Bound states of a network with ten attractive vertices and two leads

The wires are AC, BD, DE, GH, GJ, HM, LM of length 1; EF, GI, IK, JL of length 2; AB, AK, DG, EK of length 3. Half-infinite leads start at D and E. A continuous ψ has the energy ∫ψ′² + Σαψ(vertex)², with α = −2 at B, D, E, F and M; α = −1 at C, H, I, J and L; α = 0 at A, G and K. Count the levels λ = −κ² below the continuum, and bound them.

Bounds on λ and κ are rounded outwards (lower ones down, upper ones up), and for the supersolution κ coth κℓ is rounded down and κ/sinh κℓ up. Percentages and factors come from the printed bounds, and are rounded up.

For given vertex values, named after the vertices, the least energy is approached with ψ linear on the wires and nearly constant on the leads:

5A²/3 − 2B²/3 + D²/3 − E²/6 − 3F²/2 + 17G²/6 + H² + J²/2 + 7K²/6 + L²/2 − 2AB/3 − 2AC − 2AK/3 − 2BD − 2DE − 2DG/3 − EF − 2EK/3 − 2GH − GI − 2GJ − 2HM − IK − JL − 2LM
= −(3/2)(F + E/3)² − (2/3)(B + A/2 + 3D/2)² + (H − G − M)² + (1/2)(J − 2G − L)² − (M + G + L)² + L² + (5/6)(G − 2D/5 − 3I/5)² − (3/10)(I + 2D/3 + 5K/3)² + (11/6)(A − 6C/11 + 3D/11 − 2K/11)² − (6/11)(C − D/2 + K/3)² + (11/6)(D − 6E/11 + 2K/11)² − (6/11)(E + 5K/18)² + (107/54)K².

With six negative squares, there are exactly six negative levels.

Cutting every wire at its midpoint lowers all levels, and forcing ψ = 0 at a vertex's neighbours raises the lowest. Either way, each attractive vertex is left at the centre of a star, whose κ solves one equation.

vertex | cut star | pinned star
B | κ[tanh(κ/2) + tanh(3κ/2)] = 2, κ ≤ 1.304 | κ[coth(κ) + coth(3κ)] = 2, κ ≥ 0.787
C | κ[tanh(κ/2)] = 1, κ ≤ 1.544 | unbound: Σ1/ℓ = 1 ≥ 1
D | κ[1 + 2 tanh(κ/2) + tanh(3κ/2)] = 2, κ ≤ 0.78 | unbound: Σ1/ℓ = 7/3 ≥ 2
E | κ[1 + tanh(κ/2) + tanh(κ) + tanh(3κ/2)] = 2, κ ≤ 0.725 | κ[1 + coth(κ) + coth(2κ) + coth(3κ)] = 2, κ ≥ 0.132
F | κ[tanh(κ)] = 2, κ ≤ 2.066 | κ[coth(2κ)] = 2, κ ≥ 1.99
H | κ[2 tanh(κ/2)] = 1, κ ≤ 1.044 | unbound: Σ1/ℓ = 2 ≥ 1
I | κ[2 tanh(κ)] = 1, κ ≤ 0.772 | unbound: Σ1/ℓ = 1 ≥ 1
J, L | κ[tanh(κ/2) + tanh(κ)] = 1, κ ≤ 0.888 | unbound: Σ1/ℓ = 3/2 ≥ 1
M | κ[2 tanh(κ/2)] = 2, κ ≤ 1.544 | unbound: Σ1/ℓ = 2 ≥ 2

So −4.27 ≤ λ₁ ≤ −3.96.

For given vertex values, the least energy plus κ²∫ψ² is a quadratic form. Its matrix Q has the diagonal α + κ×(leads) + Σκ coth κℓ and the off-diagonals −κ/sinh κℓ. At κ = 2.01, (κ coth κℓ, κ/sinh κℓ) is (2.083, 0.549) for ℓ = 1; (2.011, 0.073) for ℓ = 2; (2.010, 0.010) for ℓ = 3. Rounded down and applied to (1, 1, 1, 1, 1, 20, 1, 1, 1, 1, 1, 1, 1), Q gives

A: 6.103×1 − 0.010×(1 + 1) − 0.549×1 = 5.534
B: 2.093×1 − 0.010×1 − 0.549×1 = 1.534
C: 1.083×1 − 0.549×1 = 0.534
D: 6.186×1 − 0.549×(1 + 1) − 0.010×1 = 5.078
E: 6.114×1 − 0.549×1 − 0.073×20 − 0.010×1 = 4.095
F: 0.011×20 − 0.073×1 = 0.147
G: 8.187×1 − 0.010×1 − 0.549×(1 + 1) − 0.073×1 = 7.006
H: 3.166×1 − 0.549×(1 + 1) = 2.068
I: 3.022×1 − 0.073×(1 + 1) = 2.876
J: 3.094×1 − 0.549×1 − 0.073×1 = 2.472
K: 6.031×1 − 0.010×(1 + 1) − 0.073×1 = 5.938
L: 3.094×1 − 0.073×1 − 0.549×1 = 2.472
M: 2.166×1 − 0.549×(1 + 1) = 1.068

Such a positive vector with no negative row (a supersolution) makes Q positive semidefinite, so λ₁ ≥ −4.0401. In general Q has one negative pivot for each level below −κ². Take the pivots from A to M.

At κ = 2 they are 6.07, 2.07, 1.02, 6.00, 6.03, 0.00045, 8.15, 3.11, 3.00, 3.04, 6.00, 3.07, 1.95, and at 1.999 the negative one is F's −0.00055, so −4.0000 ≤ λ₁ ≤ −3.9960.
At κ = 1.156 they are 3.73, 0.567, 0.235, 1.98, 2.57, −0.842, 5.15, 1.69, 1.35, 1.45, 3.45, 1.55, 0.0021, and at 1.155 the negative ones are F's −0.84 and M's −0.00067, so −1.3364 ≤ λ₂ ≤ −1.3340.
At κ = 1.002 they are 3.33, 0.318, 0.095, 0.316, 0.073, −2.00, 4.17, 1.46, 1.06, 1.16, 2.73, 1.29, −0.475, and at 1.001 the negative ones are E's −0.064, G's −0.86 and M's −0.36, so −1.0041 ≤ λ₃ ≤ −1.0020.
At κ = 0.888 they are 3.04, 0.142, −0.013, 0.530, 0.514, −1.25, 4.24, 1.32, 0.855, 0.976, 0.838, 1.09, −0.887, and at 0.887 the negative ones are C's −0.014, E's −0.64, F's −0.91 and M's −0.88, so −0.7886 ≤ λ₄ ≤ −0.7867.
At κ = 0.437 they are 2.07, −0.463, −0.359, 3.27, 0.339, −1.95, 3.22, 0.834, 0.161, 0.091, −2.69, 0.878, 0.019, and at 0.436 the negative ones are B's −0.46, C's −0.36, F's −2.0, K's −2.9 and M's −0.034, so −0.19097 ≤ λ₅ ≤ −0.19009.
At κ = 0.266 they are 1.83, −0.625, −0.469, 2.42, −0.167, −0.088, 4.44, 0.827, 0.028, −0.360, 10.0, 0.981, 0.139, and at 0.265 the negative ones are B's −0.63, C's −0.47, E's −0.17, F's −0.11, J's −0.77 and M's −0.091, so −0.07076 ≤ λ₆ ≤ −0.07022.

Against those upper bounds, κ² of the deepest cut stars overstates the binding energies by at most 6.9%, 79%, a factor of 2.4, a factor of 2.2, a factor of 5.8 and a factor of 12, and the supersolution, with κ set just above the numerical ground state's, overstates the first by at most 1.2%.

With R the inverse of the zero-energy form's matrix, changing one α by −1/Rᵥᵥ makes that form singular, and a level passes through zero.

vertex | α | Rᵥᵥ | the count becomes
A | 0 | 0 | 6 for every α
B | −2 | −147/107 | 5 for α ≥ −187/147 ≈ −1.27
C | −1 | −548/321 | 5 for α ≥ −227/548 ≈ −0.414
D | −2 | 6/107 | 7 for α < −119/6 ≈ −19.8
E | −2 | −192/107 | 5 for α ≥ −277/192 ≈ −1.44
F | −2 | −278/321 | 5 for α ≥ −235/278 ≈ −0.845
G | 0 | 54/107 | 7 for α < −107/54 ≈ −1.98
H | −1 | 1 | 7 for α < −2
I | −1 | −244/107 | 5 for α ≥ −137/244 ≈ −0.561
J | −1 | 537/107 | 7 for α < −644/537 ≈ −1.20
K | 0 | 54/107 | 7 for α < −107/54 ≈ −1.98
L | −1 | 1 | 7 for α < −2
M | −2 | 54/107 | 7 for α < −215/54 ≈ −3.98